Barta bounds for the 2pσ level of KF²⁷⁺ at R = 0.15

An electron in ℝ³ has H = −½Δ − 19/r_A − 9/r_B in atomic units, with A and B fixed 0.15 apart. With ξ = (r_A+r_B)/0.15 and η = (r_B−r_A)/0.15, 2pσ is f(ξ)g(η), where f has no node and g has one node. We enclose its energy E without any integral.

Bounds are rounded outwards (lower ones down, upper ones up). Gaps come from the printed bounds.

For E = −(800/9)p², 2r_Ar_B(H−E) acts on fg as the sum of
X = −(ξ²−1)∂² − 2ξ∂ + p²(ξ²−1) − 4.2ξ and Y = −(1−η²)∂² + 2η∂ + p²(1−η²) − 1.5η.
X's lowest eigenvalue α and Y's second β grow with p and cancel at 2pσ, so α + β ≥ 0 at some p proves E ≥ −(800/9)p². Barta's inequality, applied between the nodes, keeps them within the ranges of Xf/f and Yg/g for trial functions with the right numbers of nodes. These ratios have poles unless Xf and Yg vanish at the nodes.

From below, take p = 1.162, t = (ξ−1)/(ξ+1) in [0,1), and f = (ξ+1)^(0.808) e^(−1.162ξ)h(t). Then Xf/f has the term (2.324×1.808 − 4.2)ξ ≥ 0.001792, and the rest is −2.6858 − 0.6529t − [t(1−t)²h″ + (1 − 5.032t − 0.616t²)h′]/h. Put h = exp(∫v dt) with v = 0.124. That makes the rest
−2.8098 − 0.0443t + 0.1071t² − 0.0154t³,
whose turning and end values are −2.8098 at t = 0, −2.8145 at 0.22 and −2.7623 at 1. Adding the ξ term's 0.001792, α ≥ −2.813.
Put g = (η−0.373)exp(∫v dη) with v = ℓ + (η−0.373)(0.239 − 0.029η), where ℓ ≈ 0.4333 has the least degree that makes Yg vanish at 0.373. Then Yg/g = 1.3502 − 1.5η − 1.3502η² − (1−η²)(0.3682 + 0.1139η + 0.0424η² − 0.0145η³ + 0.0008η⁴) + 2η(0.3441 + 0.2498η − 0.029η²) − (−1.8452 − 0.9246η − 0.478η² + 0.058η³), the last bracket coming from differentiating the factor (η−0.373). That is
2.8272 − 0.0011η − 0.0468η² + 0.0124η³ + 0.0416η⁴ − 0.0145η⁵ + 0.0008η⁶,
whose turning and end values are 2.8260 at η = −1, 2.8132 at −0.73, 2.8272 at −0.01, 2.8152 at 0.76 and 2.8197 at 1. So β ≥ 2.813, α + β ≥ 0, and E ≥ −(800/9)(1.162)² ≥ −120.03. Here and below, coefficients are shown rounded, but each step and value uses the exact ones.

From above, take p = 1.157, and f = (ξ+1)^(0.815) e^(−1.157ξ)h(t). Then Xf/f has the term (2.314×1.815 − 4.2)ξ ≤ −0.00009, and the rest is −2.7009 − 0.6642t − [t(1−t)²h″ + (1 − 4.998t − 0.63t²)h′]/h. Put h = exp(∫v dt) with v = 0.118. That makes the rest
−2.8189 − 0.0884t + 0.1022t² − 0.0139t³,
whose turning and end values are −2.8189 at t = 0, −2.8393 at 0.48 and −2.8190 at 1. Adding the ξ term's −0.00009, α ≤ −2.819.
Put g = (η−0.3717)exp(∫v dη) with v = ℓ + (η−0.3717)(0.24 − 0.0234η), where ℓ ≈ 0.4313 has the least degree that makes Yg vanish at 0.3717. Then Yg/g = 1.3386 − 1.5η − 1.3386η² − (1−η²)(0.3657 + 0.1233η + 0.0458η² − 0.0116η³ + 0.0005η⁴) + 2η(0.3421 + 0.2487η − 0.0234η²) − (−1.8406 − 0.9094η − 0.48η² + 0.0468η³)
= 2.8136 − 0.0298η − 0.0414η² + 0.0414η³ + 0.0453η⁴ − 0.0116η⁵ + 0.0005η⁶,
whose turning and end values are 2.8181 at η = −1, 2.8122 at −0.79, 2.8181 at −0.29, 2.7947 at 0.61 and 2.8179 at 1. So β ≤ 2.819, α + β ≤ 0, and E ≤ −(800/9)(1.157)² ≤ −118.99.

At p = 1.162, α's floor −2.813 becomes −3.34 without the coefficient 0.124. At p = 1.162, β's floor 2.813 becomes 2.45 with the node 0.373 at 0.323, 2.63 with the node 0.373 at 0.423, 2.16 without the coefficient 0.239 and 2.74 without the coefficient −0.029. Without (ξ+1)^(0.808), Xf/f would fall like −1.876ξ and give no bound.

Tuning p, the nodes and the polynomials in the two exponents, of the listed degrees in t and η, gives these bounds on E. It starts from a fit to the finite-difference results below. The slack is how far the floors lie under α and β at the true p.
degrees | lower | upper | gap/(−E) | slack under α, β | time
0, 1 | −169 | −94 | 63% | 0.5, 0.6 | 40 ms
0, 2 | −139 | −113 | 22% | 0.5, 0.05 | 60 ms
1, 3 | −119.94 | −119.03 | 0.76% | 0.002, 0.004 | 0.1 s
1, 4 | −119.82 | −119.21 | 0.51% | 0.002, 0.001 | 90 ms
2, 5 | −119.706 | −119.694 | 0.010% | 0.0002, 4×10⁻⁵ | 80 ms
3, 7 | −119.69778 | −119.69754 | 0.00020% | <10⁻⁶, <10⁻⁶ | 0.1 s

Finite differences, uncertified, give E ≈ −119.698 and α = −β ≈ −2.816, with g vanishing at η ≈ 0.373.